Choosing moments to bound the energy of a seven-site cluster with 13 bonds in the Hubbard model

The seven sites have one orbital each, and the 13 bonds are 1–2–…–7, 2–5, 2–7, 3–5, 3–6, 3–7, 4–7 and 5–7. The Hamiltonian is H = −t Σ hᵢⱼ + U Σ nᵢ↑nᵢ↓, where hᵢⱼ = Σσ (c†ᵢσ cⱼσ + h.c.) hops along a bond. Here t = −1 and U = 6, so energies are in units of |t|.

E₀ is the lowest energy of this finite lattice model with eight electrons. Which of 10 families of constraints raise a lower bound on it most cheaply?

Bounds are rounded outwards (lower ones down, upper ones up). Unless stated otherwise, gaps and percentages come from the printed numbers.

The one-electron levels are −2.274, −1 (twice), −0.753, 0, 0.836 and 4.191, so eight free electrons close a shell below a gap of 0.753, at a total of −10.05. With the interaction, the best determinant found, which breaks spin symmetry with |n↑ − n↓| up to 0.94, gives E₀ ≤ 1.1805, and a Lanczos vector of spin 0 over 1225 determinants gives E₀ ≤ 0.5051. Their difference, 0.6754, serves as the correlation energy.

A ground state makes the matrix ⟨A†B⟩ positive semidefinite for A, B in any list of operators, and has ⟨A†(Σnᵢ − 8)⟩ = 0, so the least ⟨H⟩ under these conditions is a lower bound. The first list has 1, cᵢσ, nᵢ, nᵢ↑nᵢ↓, cᵢ↑cᵢ↓, the spins Sᵢ and their adjoints. Averaging over spin rotations and the 12 permutations of the sites that preserve H leaves 62 unknown moments, and the bound is −3.4349. No state has the optimal moments found. They make site 2 empty, single and double with probabilities p₀ = 0.000, p₁ = 1.000 and p₂ = 0.000, for which Cauchy–Schwarz limits √(⟨h₁₂⟩² + ⟨h₂₃⟩² + ⟨h₂₅⟩² + ⟨h₂₇⟩²) to √(8p₁)(√p₀ + √p₂) = 0.00, yet they have √(1.836² + 0.443² + 0.443² + 0.443²) = 1.99.

At site 4 the equations of motion are
  [c₄↑, H] = c₃↑ + c₅↑ + c₇↑ + 6n₄↓c₄↑,
  [n₄↓c₄↑, H] = 6n₄↓c₄↑ + (n₄↓c₃↑ − S⁻₄c₃↓ + c†₃↓c₄↑c₄↓) + (n₄↓c₅↑ − S⁻₄c₅↓ + c†₅↓c₄↑c₄↓) + (n₄↓c₇↑ − S⁻₄c₇↓ + c†₇↓c₄↑c₄↓).
They suggest some of these 10 candidates, each taken together with adjoints, spin-rotated images and i ↔ j:
- Hubbard operators: nᵢ↓cᵢ↑ on the 7 sites
- singlet pairs: cᵢ↑cⱼ↓ − cᵢ↓cⱼ↑ on the 13 bonds
- triplet pairs: cᵢ↑cⱼ↑ on the 13 bonds
- spin-dressed electrons: Sᶻᵢcⱼ↑ + S⁻ᵢcⱼ↓ on the 13 bonds
- charge-dressed electrons: nᵢcⱼ↑ on the 13 bonds
- electron triples: cᵢ↑cᵢ↓cⱼ↑ on the 13 bonds
- spin-dressed Hubbard operators: Sᶻᵢ(nⱼ↓ − ½)cⱼ↑ + S⁻ᵢ(nⱼ↑ − ½)cⱼ↓ on the 13 bonds
- distant spin dressings: Sᶻᵢcₖ↑ + S⁻ᵢcₖ↓ on the 6 pairs i, k two bonds apart
- distant pairs: cᵢσ cₖσ′ on the 6 pairs i, k two bonds apart
- three-site density matrices: ρ ⪰ 0 on the 22 connected triples

Each round tries every candidate left. The table gives the share of the remaining gap that it closes, and in brackets the moments that it adds. Of those that close at least 2% and a third of the round's largest share, the best per added moment is kept. A row ends when its family is kept. We stop after six rounds. Figures for sets whose bounds aren't printed use unrounded values.

candidate | round 1 | round 2 | round 3 | round 4 | round 5 | round 6
Hubbard operators | 68% (22)
singlet pairs | 36% (34) | 14% (27) | 0% (27) | 3% (43) | 0% (43) | 0% (43)
triplet pairs | 0% (11) | 0% (11) | 0% (11) | 0% (22) | 0% (22) | 0% (22)
spin-dressed electrons | 0% (74) | 71% (78)
charge-dressed electrons | 28% (72) | 24% (76) | 18% (102) | 26% (102) | 31% (117) | 30% (159)
electron triples | 0% (71) | 1% (63) | 0.3% (55) | 1% (55) | 0.1% (55) | <0.1% (55)
spin-dressed Hubbard operators | 0% (84) | 16% (78) | 31% (100) | 34% (100) | 41% (135)
distant spin dressings | 0% (38) | 30% (42) | 54% (69) | 39% (66)
distant pairs | 4% (23) | 0% (18) | 24% (18)
three-site density matrices | 49% (301) | 59% (282) | 57% (231) | 43% (228) | 30% (218) | 38% (167)

round | added | moments | largest block | seconds for the kept set | E₀ ≥ | gap/correlation energy
1 | Hubbard operators | 84 | 10 | 0.03 | −0.7577 | 187%
2 | spin-dressed electrons | 162 | 23 | 0.09 | 0.1364 | 55%
3 | distant pairs | 180 | 23 | 0.07 | 0.2258 | 41%
4 | distant spin dressings | 246 | 30 | 0.1 | 0.3351 | 25%
5 | spin-dressed Hubbard operators | 381 | 43 | 0.3 | 0.4047 | 15%
6 | three-site density matrices | 548 | 43 | 0.6 | 0.4431 | 9.2%

The spin-dressed electrons work together with the Hubbard operators: they raise the bound by under 0.001 in round 1, but by 0.8941 in round 2. Once the Hubbard operators are in, the gain from singlet pairs falls from 1.433 to 0.180. Leaving one family out of the final set multiplies its gap by 15 (Hubbard operators), 3.6 (spin-dressed electrons), 1.00 (distant pairs), 1.38 (distant spin dressings), 1.93 (spin-dressed Hubbard operators) and 1.62 (three-site density matrices).

Here are some uncertified moments of the optima found, beside the symmetry-averaged trial state's. Spin correlations are left out where the energy needn't fix them yet.

moment | round 1 | round 2 | round 6 | trial state
⟨n₁⟩ | 1.028 | 1.022 | 1.027 | 1.026
⟨n₂⟩ | 1.151 | 1.070 | 1.082 | 1.083
⟨n₃⟩ | 1.192 | 1.251 | 1.220 | 1.218
⟨n₄⟩ | 1.122 | 1.077 | 1.115 | 1.119
⟨n₁↑n₁↓⟩ | 0.054 | 0.057 | 0.061 | 0.060
⟨n₂↑n₂↓⟩ | 0.185 | 0.129 | 0.144 | 0.144
⟨n₃↑n₃↓⟩ | 0.227 | 0.288 | 0.264 | 0.262
⟨n₄↑n₄↓⟩ | 0.142 | 0.113 | 0.149 | 0.151
⟨h₁₂⟩ | −1.000 | −0.995 | −0.973 | −0.976
⟨h₂₃⟩ | −0.545 | −0.471 | −0.480 | −0.468
⟨h₃₄⟩ | −0.610 | −0.546 | −0.566 | −0.567
⟨h₃₅⟩ | −0.564 | −0.609 | −0.507 | −0.490
⟨S₁·S₂⟩ | – | −0.514 | −0.487 | −0.497
⟨S₂·S₃⟩ | – | −0.092 | −0.096 | −0.105
⟨S₃·S₄⟩ | – | −0.147 | −0.187 | −0.220
⟨S₃·S₅⟩ | – | −0.155 | −0.063 | −0.031

The mean occupations per one-electron orbital, each rounded on its own, are:

level | round 1 | round 2 | round 6 | trial state
−2.274 | 1.998 | 1.918 | 1.890 | 1.882
−1.000 | 1.474 | 1.556 | 1.474 | 1.463
−0.753 | 1.498 | 1.500 | 1.525 | 1.530
0.000 | 0.968 | 0.839 | 0.993 | 1.000
0.836 | 0.547 | 0.463 | 0.488 | 0.496
4.191 | 0.041 | 0.168 | 0.156 | 0.166

With the multipliers checked in interval arithmetic, the families kept give 0.4431 ≤ E₀ ≤ 0.5051. For other values of U, here is the bracket with the first list and Hubbard operators, and the share of it that one more family closes.

U | −8 | −2 | 1 | 2 | 4 | 8 | 16
E₀ ≤ | −35.646 | −15.578 | −7.628 | −5.450 | −2.208 | 2.998 | 11.997
E₀ ≥ | −36.488 | −15.820 | −7.734 | −5.999 | −3.229 | 1.609 | 10.551
singlet pairs | 0% | 0% | 0% | 6% | 12% | 14% | 8%
triplet pairs | 0% | 0% | 0% | 0% | 0% | 0% | 0%
spin-dressed electrons | 16% | 38% | 76% | 61% | 67% | 71% | 68%
charge-dressed electrons | 53% | 54% | 65% | 24% | 23% | 24% | 21%
electron triples | 0% | 0% | 0% | 0% | 0.2% | 2% | 1%
spin-dressed Hubbard operators | 8% | 17% | 20% | 8% | 13% | 19% | 30%
distant spin dressings | 7% | 25% | 55% | 27% | 26% | 33% | 38%
distant pairs | 0% | 0% | 0% | 0% | 0% | 0% | 0%
three-site density matrices | 51% | 40% | 44% | 47% | 52% | 63% | 68%